A stack of four layers of electrons and holes

Fermions with the Coulomb interaction fill parallel planes, each with density 1/(πr_s²) and a neutralizing background in that plane, with no tunnelling. In Hartree units, we bound the ground-state energy per particle, ε, for d = 4, 15 and 20.

Layer | Height z | Charge | r_s | Flavours | Principal masses
1 | 0 | −1 | 6 | 2 | 2, 8
2 | d | −1 | 6 | 1 | 1
3 | 2d | 1 | 15 | 1 | 1
4 | 3d | 1 | 15 | 2 | 1, 2

Bounds on ε are rounded outwards (lower ones down, upper ones up). Gaps and the trial's gain come from the printed numbers.

A layer with ν flavours has kinetic energy at least t = 1/(ν m r_s²), and its Fermi sea has the exchange energy −8/(3π√ν r_s), with m the masses' geometric mean and exchange reduced by the ellipse. From above, each layer is independently a sea, a polarized sea or a crystal (a polarized determinant of Gaussians on a triangular lattice). Let x be its share of the particles.

Layer | Share x | t | Exchange | Best state | Kinetic | Potential
1 | 25/58 | 0.00347 | −0.0971 | crystal | 0.0205 | −0.1688
2 | 25/58 | 0.0278 | −0.141 | crystal | 0.0352 | −0.1530
3 | 4/58 | 0.00444 | −0.0566 | crystal | 0.00890 | −0.0663
4 | 4/58 | 0.00157 | −0.0397 | crystal | 0.00789 | −0.0675
So Σxt = 0.0139 and ε ≤ −0.122.

From below (Onsager, Lieb–Narnhofer), smear each charge of layer i, and its background, over a ball of radius Rᵢ, and let zᵢⱼ be the layers' distances. By Newton's theorem that can only lower repulsion, and leaves attraction alone if Rᵢ + Rⱼ ≤ zᵢⱼ. The smeared energy is positive, once the self-energies 3x/(5R) are added. A sheet's potential is −2πn|z|, so unsmearing the backgrounds costs xᵢ⟨|zᵢⱼ + h − h′| − zᵢⱼ⟩/r_s,j² for each ordered pair of layers, h and h′ being heights in their balls. Within a layer that's 18xR/(35r_s²). For hollow shells 3/5 and 18/35 become 1/2 and 2/3.

d = 4 | 1 | 2 | 3 | 4
R | 5.47 | 2.73 | 1.27 | 5.27
R/r_s | 0.91 | 0.46 | 0.085 | 0.35
self-energy | 0.0473 | 0.0947 | 0.0326 | 0.0079
own background | 0.0337 | 0.0168 | 0.0002 | 0.0008
Opposite charges about touch for 2–3 (2.73 + 1.27 ≤ 4) and 2–4 (2.73 + 5.27 ≤ 8). The overlap 1–2 (5.47 + 2.73 > 4) costs 0.0034. The remaining overlap 3–4 costs less than 0.0001. So ε ≥ 0.0139 − 0.1825 − 0.0515 − 0.0035, which certifies −0.224.

d = 15 | 1 | 2 | 3 | 4
R | 6.5 | 6.3 | 8.7 | 15.2
R/r_s | 1.1 | 1.1 | 0.58 | 1.0
self-energy | 0.0398 | 0.0411 | 0.0048 | 0.0027
own background | 0.0400 | 0.0388 | 0.0014 | 0.0024
Opposite charges about touch for 2–3 (6.3 + 8.7 ≤ 15). The overlap 3–4 costs less than 0.0001. So ε ≥ 0.0139 − 0.0884 − 0.0826 − 0.0001, which certifies −0.158.

d = 20 | 1 | 2 | 3 | 4
R | 6.5 | 6.5 | 13.5 | 15.7
R/r_s | 1.1 | 1.1 | 0.90 | 1.0
self-energy | 0.0398 | 0.0398 | 0.0031 | 0.0026
own background | 0.0400 | 0.0400 | 0.0021 | 0.0025
Opposite charges about touch for 2–3 (6.5 + 13.5 ≤ 20). The overlap 3–4 costs less than 0.0001. So ε ≥ 0.0139 − 0.0853 − 0.0846 − 0.0001, which certifies −0.157.

ε ≥ | d = 4 | d = 15 | d = 20
equal shells | −0.269 (R = 2) | −0.168 (R = 5.5) | −0.168 (R = 5.5)
unequal shells | −0.212 | −0.164 | −0.163
unequal balls | −0.224 | −0.158 | −0.157
best gap/0.136, the trial's gain over Σxt | 66% | 26% | 26%